Vibrational levels v = 0 to 6 of ²⁴Mg¹³C⁻

The ⁴Σ⁻ state of ²⁴Mg¹³C⁻, not rotating and with electron spin ignored, is modelled in cm⁻¹ on the whole line by

H = −4.498 d²/dx² + V, V = 9590y² + 100y⁴ + 400y⁵ + 500y⁶, y = 1 − e⁻ˣ < 1.

Here x = 1.5(r − 2.204) for a bond length r in Å, and the reduced mass 8.432 u gives the kinetic coefficient K = 4.498. V was fitted to CCSD(T)/def2-TZVPPD energies from 1.90 to 2.82 Å (rms error 2 cm⁻¹ about its unrounded minimum) and made to keep a single well outside that range; the rounded numbers define H.

Enclose the eigenvalues E₀ < … < E₆. Could a single Morse curve have these 7 levels? All claims are about this model, not about experiment.

Bounds, including derived ones and any figure marked "at least", are rounded outwards (lower ones down, upper ones up). Unless stated otherwise, widths and differences come from the printed numbers.

A lower bound on E₆ from a trial function needs one on E₇ first. The Morse curve M = 9650(y + 0.0008)² − 9 lies under V, since V − M ≈ 8.994 − 15.44y − 60y² + 100y⁴ + 400y⁵ + 500y⁶ is never negative for y ≤ 1 (Sturm's theorem). Its levels, 417.014(v + ½) − 4.498(v + ½)² − 9, are lower bounds by the min–max principle: E₀ ≥ 198.3, E₁ ≥ 606.4, E₂ ≥ 1005.4, E₃ ≥ 1395.4, E₄ ≥ 1776.4, E₅ ≥ 2148.5, E₆ ≥ 2511.5 and E₇ ≥ 2865.5.

As trial functions take φ_v = exp(−(45.85 − v)x − 46.32e⁻ˣ) L_v^(91.7 − 2v)(92.64e⁻ˣ), with L a Laguerre polynomial. They are the eigenfunctions of a Morse curve close to 9650.6(y + 0.000648)², and their mean energies ε and variances σ² are rational. Kato's inequalities, ε − σ²/(β − ε) ≤ E_v ≤ ε + σ²/(ε − α) for E_(v−1) ≤ α < ε < β ≤ E_(v+1), pass each level's best bound so far to its neighbour. Going down, the first step is 2518.38647 − 24.699/(2865.5 − 2518.38647) for E₆. Going up from E₀ ≤ 206.6140, the first step is 613.21943 + 5.9413/406.60543 for E₁.

v | ε | σ² | lower | upper
0 | 206.61394 | 2.185 | 206.6085 | 206.6140
1 | 613.21943 | 5.9413 | 613.2045 | 613.2341
2 | 1011.15495 | 8.5621 | 1011.1329 | 1011.1765
3 | 1400.53613 | 8.8955 | 1400.5127 | 1400.5590
4 | 1781.47031 | 8.0662 | 1781.4486 | 1781.4915
5 | 2154.05667 | 10.495 | 2154.0278 | 2154.0849
6 | 2518.38647 | 24.699 | 2518.3153 | 2518.4543

Lehmann's method uses all functions at once: if (H − λ)(H − 2865.5) is negative on a j-dimensional space, at least j levels lie between λ and 2865.5, and as at most 7 lie below that, E_(7−j) > λ. Take exp(−(39.85 + k)x − 46.32e⁻ˣ) for k = 0, …, N − 1, which span φ₀ to φ₆ at N = 7. With Ritz values from above, the widths for some of the levels, in parts per million of the fundamental (406.6 cm⁻¹), are as follows. The first row is the table above, and the others are taken before rounding. Only the first row's time includes optimizing the exponents.

functions | E₀ | E₁ | E₃ | E₄ | E₅ | E₆ | time
one each | 14 | 73 | 110 | 110 | 140 | 340 | 700 ms
N = 7 | <0.001 | <0.001 | 0.32 | 9.5 | 29 | 150 | 7 ms
N = 11 | <0.001 | <0.001 | <0.001 | 0.021 | 0.15 | 23 | 9 ms
N = 15 | <0.001 | <0.001 | <0.001 | <0.001 | <0.001 | 0.0061 | 10 ms

For v = 3 and 4, ε is provably below E_v (by up to 0.0013), so the mean alone would have been a false upper bound. The best of these enclosures for ²⁴Mg¹³C⁻, rounded outwards, are:

v | E_v | E_v − 2E_(v−1) + E_(v−2)
0 | [206.60911, 206.60912] | –
1 | [613.21473, 613.21474] | –
2 | [1011.15297, 1011.15298] | [−8.66740, −8.66736]
3 | [1400.53742, 1400.53743] | [−8.55381, −8.55377]
4 | [1781.47162, 1781.47163] | [−8.45027, −8.45023]
5 | [2154.04939, 2154.04940] | [−8.35645, −8.35641]
6 | [2518.35510, 2518.35511] | [−8.27208, −8.27204]

A Morse spectrum has equal second differences, so these levels are not one. Extrapolating it from the lowest three gives 15E₂ − 24E₁ + 10E₀ for v = 6. That lies in [2516.23189, 2516.23238], and is too low by at least 2.1 cm⁻¹.

Gaps and ratios use the printed bounds unless stated. Intermediate decimals and uncertified values are each rounded from full precision.